Seven quantum particles joined as a network of 9 bonds: bounds from springs

Seven distinguishable particles of mass 1, except that number 5 has mass 4, move in the one-dimensional continuum at zero total momentum. They are bonded along 12, 15, 23, 24, 25, 34, 45, 56, 67, and H = Σpᵢ²/2mᵢ + Σ_bonds v(r), with ħ = 1. Bound the ground-state energy E for v = ln r and v = r.

Bounds are rounded outwards (lower ones down, upper ones up), and the constants in their formulas in the safe direction. Percentages come from the printed numbers.

If the kinetic energy is at least Σap², with each p conjugate to its bond, then E is at least the sum of the lowest levels e(a) of ap² + v. The naive split divides each particle's 1/2m equally among its bonds. Any springs kr²/2 on the bonds give a split that wastes nothing: if their ground state has ⟨r²⟩ = (1/2)D on a bond, then a = kD²/2 and p = Σₗ⟨rₗ·r⟩pₗ/⟨r²⟩ (optimized Hall–Post). In the tables D, a and e are rounded down in turn, and sums count each bond of a row. For k = 1 the normal modes' z = ω² solve (z − 2)(4z⁵ − 52z⁴ + 244z³ − 499z² + 418z − 105) = 0, and are 0.429, 1.24, 2, 2.74, 3.64, 4.95, so Σω = ΣD ≈ 8.971.
bonds | naive a | D | a
12 | 1/4 + 1/8 = 3/8 | 1.07681 | 0.57975
15 | 1/4 + 1/32 = 9/32 | 0.86952 | 0.37803
23 | 1/8 + 1/4 = 3/8 | 1.07242 | 0.57504
24 | 1/8 + 1/6 = 7/24 | 0.96461 | 0.46523
25 | 1/8 + 1/32 = 5/32 | 0.72531 | 0.26303
34 | 1/4 + 1/6 = 5/12 | 1.09564 | 0.60021
45 | 1/6 + 1/32 = 19/96 | 0.80410 | 0.32328
56 | 1/32 + 1/4 = 9/32 | 1.01428 | 0.51438
67 | 1/4 + 1/2 = 3/4 | 1.34807 | 0.90864

For v = ln r, scaling gives e(a) ≥ −0.529838 + (ln a)/2. The best springs obey k ∝ 1/D, solved by iteration (0.06 s) and rounded.
bond | naive e | e at k = 1 | tuned k | D | a | e
12 | −1.0203 | −0.8025 | 0.62 | 1.2886 | 0.5147 | −0.8620
15 | −1.1641 | −1.0163 | 0.79 | 1.0031 | 0.3974 | −0.9913
23 | −1.0203 | −0.8065 | 0.58 | 1.3738 | 0.5473 | −0.8313
24 | −1.1460 | −0.9125 | 0.7 | 1.1355 | 0.4512 | −0.9278
25 | −1.4580 | −1.1976 | 1 | 0.7948 | 0.3158 | −1.1062
34 | −0.9676 | −0.7851 | 0.56 | 1.4126 | 0.5587 | −0.8210
45 | −1.3398 | −1.0945 | 0.89 | 0.8936 | 0.3553 | −1.0473
56 | −1.1641 | −0.8623 | 0.6 | 1.3293 | 0.5301 | −0.8472
67 | −0.6737 | −0.5778 | 0.36 | 2.2095 | 0.8787 | −0.5945
Summing over bonds gives E ≥ −9.9539 (naive), −8.0551 (k = 1) and −8.0286 (tuned k). Parabolas α + 6.32 kr²/2 that touch v lie above it, so envelope theory gives Σα + (1/2)Σω ≤ −10.8747 + 3.5788 × √6.32, and E ≤ −1.8777. A Gaussian with variances sD has ⟨H⟩ ≤ 0.89469/s + 4.5 ln s − 4.8254, so E ≤ −7.5944 at s = 0.199. Write it as exp(−ρ²/4s). Any function of this hyperradius ρ sees at most −0.59646∇² + 9 ln ρ − 12.097 in 6 dimensions, the operator that reproduces those terms, so E ≤ −7.7105.
Thus −8.0286 ≤ E ≤ −7.7105. Relative to ⟨T⟩ = 4.5, the three splits fall short by 50%, 7.7% and 7.1%, and the envelope misses by 130%. Tuning the springs closes 8% of the gap left at k = 1.

For v = r, scaling gives e(a) ≥ 1.01879 a^(1/3). The best springs obey k ∝ 1/√D, solved by iteration (0.05 s) and rounded.
bond | naive e | e at k = 1 | tuned k | D | a | e
12 | 0.7346 | 0.84950 | 0.8 | 1.17134 | 0.54881 | 0.83411
15 | 0.6674 | 0.73664 | 0.9 | 0.92785 | 0.38740 | 0.74268
23 | 0.7346 | 0.84719 | 0.8 | 1.18840 | 0.56491 | 0.84219
24 | 0.6756 | 0.78941 | 0.85 | 1.03800 | 0.45791 | 0.78525
25 | 0.5487 | 0.65275 | 1 | 0.75664 | 0.28625 | 0.67142
34 | 0.7609 | 0.85938 | 0.79 | 1.21688 | 0.58491 | 0.85201
45 | 0.5937 | 0.69921 | 0.95 | 0.84243 | 0.33710 | 0.70904
56 | 0.6674 | 0.81629 | 0.82 | 1.12652 | 0.52030 | 0.81941
67 | 0.9256 | 0.98676 | 0.68 | 1.62538 | 0.89823 | 0.98298
Summing over bonds gives E ≥ 6.3085 (naive), 7.23713 (k = 1) and 7.23909 (tuned k). Parabolas α + 1.91 kr²/2 that touch v lie above it, so envelope theory gives Σα + (1/2)Σω ≤ 2.8263 + 4.0763 × √1.91, and E ≤ 8.4599. A Gaussian with variances sD has ⟨H⟩ ≤ 1.0191/s + 7.4855 √s, so E ≤ 7.2776 at s = 0.42. Functions of its hyperradius see at most −0.67940∇² + 3.1854 ρ in 6 dimensions, so E ≤ 7.2655.
Thus 7.23909 ≤ E ≤ 7.2655. Relative to the best upper bound, the three splits fall short by 13%, 0.39% and 0.36%, and the envelope misses by 16%. Tuning the springs closes 7% of the gap left at k = 1.